A lower bound worked in full for BeAlH₂ with Al–H1 at 3.2 Å, (3e, 4o)

The model geometry is planar C2v, with these bond lengths in Å: Be–Al 2.40; each Al–H 1.60. Angle: H1–Al–H2 116°. From there Al–H1 is set to 3.2 Å, the pieces moving rigidly. H is the Coulomb Hamiltonian of 3 electrons in the 4 natural orbitals of a ²A′ CASSCF/cc-pVDZ solution, with 8 inner orbitals (7 a′, 1 a″) kept full.

Orbitals (Cs labels; main atomic weights; outer means beyond the valence shells):
1 (a′): σ(Al–H1); H1 1s 48%, Al 3p 31%
2 (a′): mixed; Be 2s 46%, Be 2p 29%
3 (a′): σ*(Al–H1); Al 3p 44%, H1 1s 38%
4 (a″): outer H1 p

With E_pq = Σ_σ a†_pσ a_qσ, and leaving out the constant energy of the nuclei and inner orbitals, H = Σ h_pq E_pq + ½ Σ (pq|rs)(E_pq E_rs − δ_qr E_ps). The integrals below, rounded to whole millihartrees (mEh), define this finite model, whose lower bounds say nothing about the continuum. Those not related to them by permutation symmetry are zero.
h₁₁ = −755, h₂₂ = −588, h₃₃ = −626, h₄₄ = 346, h₁₂ = −54, h₁₃ = 55, h₂₃ = 68
(11|11) = 320, (22|22) = 315, (33|33) = 315, (44|44) = 540, (11|22) = 181, (11|33) = 310, (11|44) = 372, (22|33) = 189, (22|44) = 173, (33|44) = 352
(12|12) = 55, (13|13) = 111, (14|14) = 56, (23|23) = 52, (24|24) = 15, (34|34) = 47
(11|12) = 65, (11|13) = −49, (11|23) = −64, (12|13) = −50, (12|22) = −41, (12|23) = −51, (12|33) = 54, (12|44) = 114, (13|22) = −17, (13|23) = 42, (13|33) = −33, (13|44) = −132, (14|24) = 26, (14|34) = −38, (22|23) = 44, (23|33) = −55, (23|44) = −109, (24|34) = −25

Enclose its lowest doublet energy E by a trial state and a certificate short enough to check.

Energy bounds are rounded outwards (lower ones down, upper ones up), and floors on eigenvalues and the certificate's constant are rounded down. Gaps come from the printed energies.

The determinant Φ with occupations |2100⟩ has E₀ = 2h₁₁ + h₂₂ + (11|11) + 2(11|22) − (12|12) = −1471. These orthogonal functions have its spin:
E₃₁²Φ/2, with coupling to Φ (13|13) = 111, lies −2h₁₁ + 2h₃₃ − (11|11) + (33|33) − 2(11|22) + 2(22|33) + (12|12) − (23|23) = 272 above it
E₂₁E₃₂Φ, with squared norm 2 and coupling to Φ −h₁₃ − (11|13) + 2(12|23) − (13|22) = −91
E₂₁E₃₁Φ, with coupling to Φ (12|13) = −50
E₃₁E₃₂Φ, with coupling to Φ (13|23) = 42
E₃₂Φ, with coupling to Φ h₂₃ + 2(11|23) − (12|13) = −10
On Φ and these, H − E₀ has the lower triangle [0; 111, 272; −91, 46, 311; −50, 57, 124, 310; 42, −12, −101, 51, 288; −10, 50, 88, −55, −27, 164]. The coefficients 1, −0.39, 0.15, 0.17, −0.1, 0.1 give E ≤ −1471 − 88.2785/1.246 ≤ −1541.84. Full CI, which is numerically exact, gives E ≤ −1547.575, so the correlation energy E₀ − E is 76.575 mEh.

On 3 electrons, H is a sum over pairs of K = (h + h′)/2 + v, where h and h′ act on the pair's two electrons and v is their repulsion. A doublet has on average 1.5 singlet and 1.5 triplet pairs. Each costs at least K's lowest eigenvalue for its spin (the D condition). The normalized pair 11 has 2×(−755)/2 + 320 = −435.0, and 12 has (−755 − 588)/2 + 181 ± 55. Here are K's blocks, as rounded lower triangles, each with a floor on its eigenvalues that was proved by exact elimination.
Singlet 11, 12, 13, 22, 23, 33, 44: [−435.0; 53.7, −435.5; −30.4, −80.0, −269.5; 55.0, −96.2, −72.1, −273.0; −70.7, −40.5, 69.0, 110.3, −366.0; 111.0, 59.4, −7.8, 52.0, −29.7, −311.0; 56.0, 36.8, −53.7, 15.0, −35.4, 47.0, 886.0] ≥ −581.9
Singlet 14, 24, 34: [223.5; 113.0, 67.0; −142.5, −100.0, 259.0] ≥ 4.3
Triplet 12, 13, 23: [−545.5; 20.0, −491.5; −61.5, −15.0, −470.0] ≥ −581.2
Triplet 14, 24, 34: [111.5; 61.0, 37.0; −66.5, −50.0, 165.0] ≥ 1.7
So E ≥ −1.5×581.9 − 1.5×581.2 ≥ −1744.7, a gap of 257% of the correlation energy.

Holes give the Q condition. The full shell has the Fock elements F₁₁ = −755 + 320 + 2×181 − 55 + 2×310 − 111 + 2×372 − 56 = 1069, F₂₂ = −588 + 315 + 2×181 − 55 + 2×189 − 52 + 2×173 − 15 = 691, F₃₃ = −626 + 315 + 2×310 − 111 + 2×189 − 52 + 2×352 − 47 = 1181, F₄₄ = 346 + 540 + 2×372 − 56 + 2×173 − 15 + 2×352 − 47 = 2562, F₁₂ = 238, F₁₃ = −236 and F₂₃ = −214, and the energy tr(h + F) = 3880. Its 5 holes have −F for h and the same repulsion, and form 4 singlet and 6 triplet pairs.
Singlet 11, 12, 13, 22, 23, 33, 44: [−214.5; 7.8, −204.0; 14.1, −60.5, −141.5; 55.0, −142.1, −72.1, −30.5; −70.7, −9.0, 36.5, 137.9, −227.0; 111.0, 59.4, 36.8, 52.0, −2.1, −275.5; 56.0, 36.8, −53.7, 15.0, −35.4, 47.0, −741.0] ≥ −757.7
Singlet 14, 24, 34: [−479.8; 80.5, −625.3; −111.0, −80.5, −536.8] ≥ −674.7
Triplet 12, 13, 23: [−314.0; 39.5, −363.5; −93.0, −47.5, −331.0] ≥ −418.0
Triplet 14, 24, 34: [−591.8; 28.5, −655.3; −35.0, −30.5, −630.8] ≥ −676.3
So E ≥ 3880 − 4×757.7 − 6×676.3 = −3208.6, a gap of 2169%.

Subtracting squares first does better. Let γ_pq = ⟨E_pq⟩ and Γ_pq,rs = Σ_στ ⟨a†_pσ a†_qτ a_sτ a_rσ⟩ = Γ_qp,sr = Γ_rs,pq in a real state, so that ⟨H⟩ = Σ h_pq γ_pq + ½ Σ (pr|qs) Γ_pq,rs. ‖B‖² is ⟨B†B⟩ summed over any spin components, and P†_pq = a†_p↑a†_q↓ + a†_q↑a†_p↓ (one term if p = q).
s₁ = ‖P†₂₂ − 0.82P†₁₃ + 0.79P†₁₁ + 0.42P†₃₃‖² = 3.1453 − 1.2965γ₁₁ − γ₂₂ − 0.8488γ₃₃ + 1.9844γ₁₃ + 0.31205Γ₁₁,₁₁ + 0.6724Γ₁₃,₁₃ + 0.6724Γ₁₃,₃₁ + 0.5Γ₂₂,₂₂ + 0.0882Γ₃₃,₃₃ − 1.2956Γ₁₁,₁₃ + 0.79Γ₁₁,₂₂ + 0.3318Γ₁₁,₃₃ − 1.64Γ₁₃,₂₂ − 0.6888Γ₁₃,₃₃ + 0.42Γ₂₂,₃₃
s₂ = ‖P†₁₁ + 0.48P†₃₃ + 0.46P†₁₂ − 0.3P†₂₃‖² = 1.8336 − 1.2116γ₁₁ − 0.3016γ₂₂ − 0.3204γ₃₃ − 0.92γ₁₂ + 0.276γ₁₃ + 0.288γ₂₃ + 0.5Γ₁₁,₁₁ + 0.2116Γ₁₂,₁₂ + 0.2116Γ₁₂,₂₁ + 0.09Γ₂₃,₂₃ + 0.09Γ₂₃,₃₂ + 0.1152Γ₃₃,₃₃ + 0.92Γ₁₁,₁₂ − 0.6Γ₁₁,₂₃ + 0.48Γ₁₁,₃₃ − 0.276Γ₁₂,₂₃ − 0.276Γ₁₂,₃₂ + 0.4416Γ₁₂,₃₃ − 0.288Γ₂₃,₃₃
s₃ = ‖P†₁₃ − 0.65P†₁₂ + 0.41P†₂₃ − 0.25P†₁₁‖² = 3.2437 − 1.485γ₁₁ − 0.5906γ₂₂ − 1.1681γ₃₃ − 1.145γ₁₂ + 1.033γ₁₃ + 1.3γ₂₃ + 0.03125Γ₁₁,₁₁ + 0.4225Γ₁₂,₁₂ + 0.4225Γ₁₂,₂₁ + Γ₁₃,₁₃ + Γ₁₃,₃₁ + 0.1681Γ₂₃,₂₃ + 0.1681Γ₂₃,₃₂ + 0.325Γ₁₁,₁₂ − 0.5Γ₁₁,₁₃ − 0.205Γ₁₁,₂₃ − 1.3Γ₁₂,₁₃ − 0.533Γ₁₂,₂₃ − 1.3Γ₁₂,₃₁ − 0.533Γ₁₂,₃₂ + 0.82Γ₁₃,₂₃ + 0.82Γ₁₃,₃₂
s₄ = ‖P†₂₂ − 0.34P†₁₂ + 0.1P†₂₃‖² = 1.2512 − 0.1156γ₁₁ − 1.1256γ₂₂ − 0.01γ₃₃ + 0.68γ₁₂ + 0.068γ₁₃ − 0.2γ₂₃ + 0.1156Γ₁₂,₁₂ + 0.1156Γ₁₂,₂₁ + 0.5Γ₂₂,₂₂ + 0.01Γ₂₃,₂₃ + 0.01Γ₂₃,₃₂ − 0.68Γ₁₂,₂₂ − 0.068Γ₁₂,₂₃ − 0.068Γ₁₂,₃₂ + 0.2Γ₂₂,₂₃
s₅ = ‖P†₂₂ − 0.89P†₁₁ − 0.27P†₃₃ + 0.23P†₁₃‖² = 1.9708 − 0.845γ₁₁ − γ₂₂ − 0.1258γ₃₃ + 0.5336γ₁₃ + 0.39605Γ₁₁,₁₁ + 0.0529Γ₁₃,₁₃ + 0.0529Γ₁₃,₃₁ + 0.5Γ₂₂,₂₂ + 0.03645Γ₃₃,₃₃ − 0.4094Γ₁₁,₁₃ − 0.89Γ₁₁,₂₂ + 0.2403Γ₁₁,₃₃ + 0.46Γ₁₃,₂₂ − 0.1242Γ₁₃,₃₃ − 0.27Γ₂₂,₃₃

In ⟨H⟩ − 77.6s₁ − 88.3s₂ − 56s₃ − 76.9s₄ − 5s₅, these coefficients change:
constant: −3.1453×77.6 − 1.8336×88.3 − 3.2437×56 − 1.2512×76.9 − 1.9708×5 ≥ −693.71
γ₁₁: −755 + 1.2965×77.6 + 1.2116×88.3 + 1.485×56 + 0.1156×76.9 + 0.845×5 ≈ −451.13
γ₂₂: −588 + 77.6 + 0.3016×88.3 + 0.5906×56 + 1.1256×76.9 + 5 ≈ −359.14
γ₃₃: −626 + 0.8488×77.6 + 0.3204×88.3 + 1.1681×56 + 0.01×76.9 + 0.1258×5 ≈ −465.03
γ₁₂: −108 + 0.92×88.3 + 1.145×56 − 0.68×76.9 ≈ −14.94
γ₁₃: 110 − 1.9844×77.6 − 0.276×88.3 − 1.033×56 − 0.068×76.9 − 0.5336×5 ≈ −134.11
γ₂₃: 136 − 0.288×88.3 − 1.3×56 + 0.2×76.9 ≈ 53.15
Γ₁₁,₁₁: 160 − 0.31205×77.6 − 0.5×88.3 − 0.03125×56 − 0.39605×5 ≈ 87.9
Γ₁₂,₁₂: 181 − 0.2116×88.3 − 0.4225×56 − 0.1156×76.9 ≈ 129.77
Γ₁₂,₂₁: 55 − 0.2116×88.3 − 0.4225×56 − 0.1156×76.9 ≈ 3.77
Γ₁₃,₁₃: 310 − 0.6724×77.6 − 56 − 0.0529×5 ≈ 201.56
Γ₁₃,₃₁: 111 − 0.6724×77.6 − 56 − 0.0529×5 ≈ 2.56
Γ₂₂,₂₂: 157.5 − 0.5×77.6 − 0.5×76.9 − 0.5×5 = 77.75
Γ₂₃,₂₃: 189 − 0.09×88.3 − 0.1681×56 − 0.01×76.9 ≈ 170.87
Γ₂₃,₃₂: 52 − 0.09×88.3 − 0.1681×56 − 0.01×76.9 ≈ 33.87
Γ₃₃,₃₃: 157.5 − 0.0882×77.6 − 0.1152×88.3 − 0.03645×5 ≈ 140.3
Γ₁₁,₁₂: 130 − 0.92×88.3 − 0.325×56 ≈ 30.56
Γ₁₁,₁₃: −98 + 1.2956×77.6 + 0.5×56 + 0.4094×5 ≈ 32.59
Γ₁₁,₂₂: 55 − 0.79×77.6 + 0.89×5 ≈ −1.85
Γ₁₁,₂₃: −100 + 0.6×88.3 + 0.205×56 = −35.54
Γ₁₁,₃₃: 111 − 0.3318×77.6 − 0.48×88.3 − 0.2403×5 ≈ 41.67
Γ₁₂,₁₃: −128 + 1.3×56 = −55.2
Γ₁₂,₂₂: −82 + 0.68×76.9 ≈ −29.71
Γ₁₂,₂₃: −102 + 0.276×88.3 + 0.533×56 + 0.068×76.9 ≈ −42.55
Γ₁₂,₃₁: −100 + 1.3×56 = −27.2
Γ₁₂,₃₂: −34 + 0.276×88.3 + 0.533×56 + 0.068×76.9 ≈ 25.45
Γ₁₂,₃₃: 84 − 0.4416×88.3 ≈ 45.01
Γ₁₃,₂₂: −102 + 1.64×77.6 − 0.46×5 ≈ 22.96
Γ₁₃,₂₃: 108 − 0.82×56 = 62.08
Γ₁₃,₃₂: 84 − 0.82×56 = 38.08
Γ₁₃,₃₃: −66 + 0.6888×77.6 + 0.1242×5 ≈ −11.93
Γ₂₂,₂₃: 88 − 0.2×76.9 = 72.62
Γ₂₂,₃₃: 52 − 0.42×77.6 + 0.27×5 ≈ 20.76
Γ₂₃,₃₃: −110 + 0.288×88.3 ≈ −84.57
Sharing each, unrounded, among its equal moments gives new integrals, and a new K.
Singlet 11, 12, 13, 22, 23, 33, 44: [−275.32; 16.33, −271.60; −24.37, −27.91, −253.97; −1.85, −26.29, 16.24, −203.64; −25.13, −42.08, 46.35, 70.14, −207.34; 41.67, 31.82, −55.85, 20.76, −41.01, −184.43; 56.00, 36.77, −53.74, 15.00, −35.36, 47.00, 886.00] ≥ −294.04
Singlet 14, 24, 34: [375.43; 136.27, 181.43; −203.53, −120.71, 339.48] ≥ 108.18
Triplet 12, 13, 23: [−279.13; −0.71, −259.08; −0.47, 8.27, −275.08] ≥ −279.21
Triplet 14, 24, 34: [263.43; 84.27, 151.43; −127.53, −70.71, 245.48] ≥ 106.12
So E ≥ −693.71 − 1.5×294.04 − 1.5×279.21 ≥ −1553.59, a gap of 7.9%, and with the short trial state −1553.59 ≤ E ≤ −1541.84.

What each square buys, with the weights optimized afresh each time:
square | E ≥ with those up to it | E ≥ with all but it
s₁ | −1626.7 | −1617.2
s₂ | −1586.5 | −1586.8
s₃ | −1580.8 | −1585.8
s₄ | −1556.3 | −1580.8
s₅ | −1553.6 | −1556.3

A semidefinite program over all squares of aa, a†a† and a†a (DQG) certifies −1548.669 (a gap of 1.4%, in 0.05 s). Adding T1 and T2′, the sums of two squares of cubic operators whose three-electron terms cancel, gives −1547.576 (exact but for rounding).